Temple and Schur bounds for Ni₄ as a butterfly

All 4 sites are Ni²⁺ (s = 1). H = Σ J Sᵢ·Sⱼ over 5 bonds (model values, cm⁻¹):
J = 10 on 1–4, 2–3
J = 9 on 2–4
J = 8 on 1–2, 1–3
Bound E(S), the lowest energy of total spin S, and find the ground state's spin.

Bounds are rounded outwards (lower ones down, upper ones up), and the terms of Schur's sum are rounded up. Errors and differences come from the printed numbers.

With S(…) summing spins, H is H₀ = 8 S₁·S₂ + 9 S(1,2)·S(3,4) plus V = −S₁·S₃ + S₁·S₄ + S₂·S₃. If S(1,2) and S(3,4) have spins a and b, H₀ has Kambe's levels ε = −0.5 a(a+1) − 4.5 b(b+1) + 4.5 S(S+1) − 16. Piece by piece,
  −S₁·S₃ ≥ −1×1 = −1
  S₁·S₄ ≥ −1×(1 + 1) = −2
  S₂·S₃ ≥ −1×(1 + 1) = −2
So V ≥ −1 − 2 − 2 = −5.

By Weyl, a sector's nth level is at least its nth ε − 5; ρ is this bound for n = 2. Its first Kambe state has ⟨H⟩ = η ≥ E, where each bond of V adds J × projection factors × the dot product of the groups it joins. V's squared elements w to other states follow from 6j symbols, and only nonzero ones are listed. Temple gives E ≥ η − Σw/(ρ − η) if η < ρ. The Schur complement gives E ≥ L if L < ρ and Σ w/(ε − 5 − L) ≤ η − L.

S = 0, 3 multiplets: (a, b) = (2, 2) at ε = −46, (1, 1) at −26, (0, 0) at −16.
  η = −46 − 1×(1/2)×(1/2)×(−6) + 1×(1/2)×(1/2)×(−6) + 1×(1/2)×(1/2)×(−6) = −47.5, and ρ = −31.
  To (1, 1) at −26: w = (−1 − 1 − 1)²×5/12 = 3.75
  Temple: E ≥ −47.5 − 3.75/16.5 ≥ −47.728.
  Schur: L = −47.725 works, as 3.75/16.725 ≤ 0.22422 ≤ 0.225.

S = 1, 6 multiplets: (a, b) = (2, 2) at ε = −37, (1, 2) at −35, (2, 1) at −19, (1, 1) at −17, …
  η = −37 − 1×(1/2)×(1/2)×(−5) + 1×(1/2)×(1/2)×(−5) + 1×(1/2)×(1/2)×(−5) = −38.25, and ρ = −40.
  To (1, 2) at −35: w = (−1 + 1 − 1)²×3/16 = 0.1875
  To (2, 1) at −19: w = (−1 − 1 + 1)²×3/16 = 0.1875
  To (1, 1) at −17: w = (−1 − 1 − 1)²×5/16 = 2.8125
  Temple fails, as η ≥ ρ.
  Schur: L = −40.111 works, as 0.1875/0.111 + 0.1875/16.111 + 2.8125/18.111 ≤ 1.6892 + 0.0117 + 0.1553 = 1.8562 ≤ 1.861.

Diagonalization certifies −47.68028 ≤ E(0) ≤ −47.68027. Errors from that upper end, relative to η − E ≈ −47.5 + 47.68027 = 0.18027, with Schur and Ritz keeping the lowest Kambe states exactly:
  Weyl: ≥ −51 (1842%)
  Temple: ≥ −47.728 (26%)
  1 state: ≥ −47.725 (25%), ≤ −47.5 (100%)
  2 states: ≥ −47.68089 (0.34%), ≤ −47.6770 (1.8%)
With the true second level, about −27.369, in place of ρ, Temple's formula would give −47.5 − 3.75/20.131 ≈ −47.6863, an error of 3.3%.

For other spins Weyl gives E(2) ≥ −24 from (2, 2), E(3) ≥ 3 from (2, 2), E(4) ≥ 39 from (2, 2). So S = 0 is lowest, by between −40.111 + 47.68027 = 7.56927 and −38.25 + 47.68028 = 9.43028 cm⁻¹.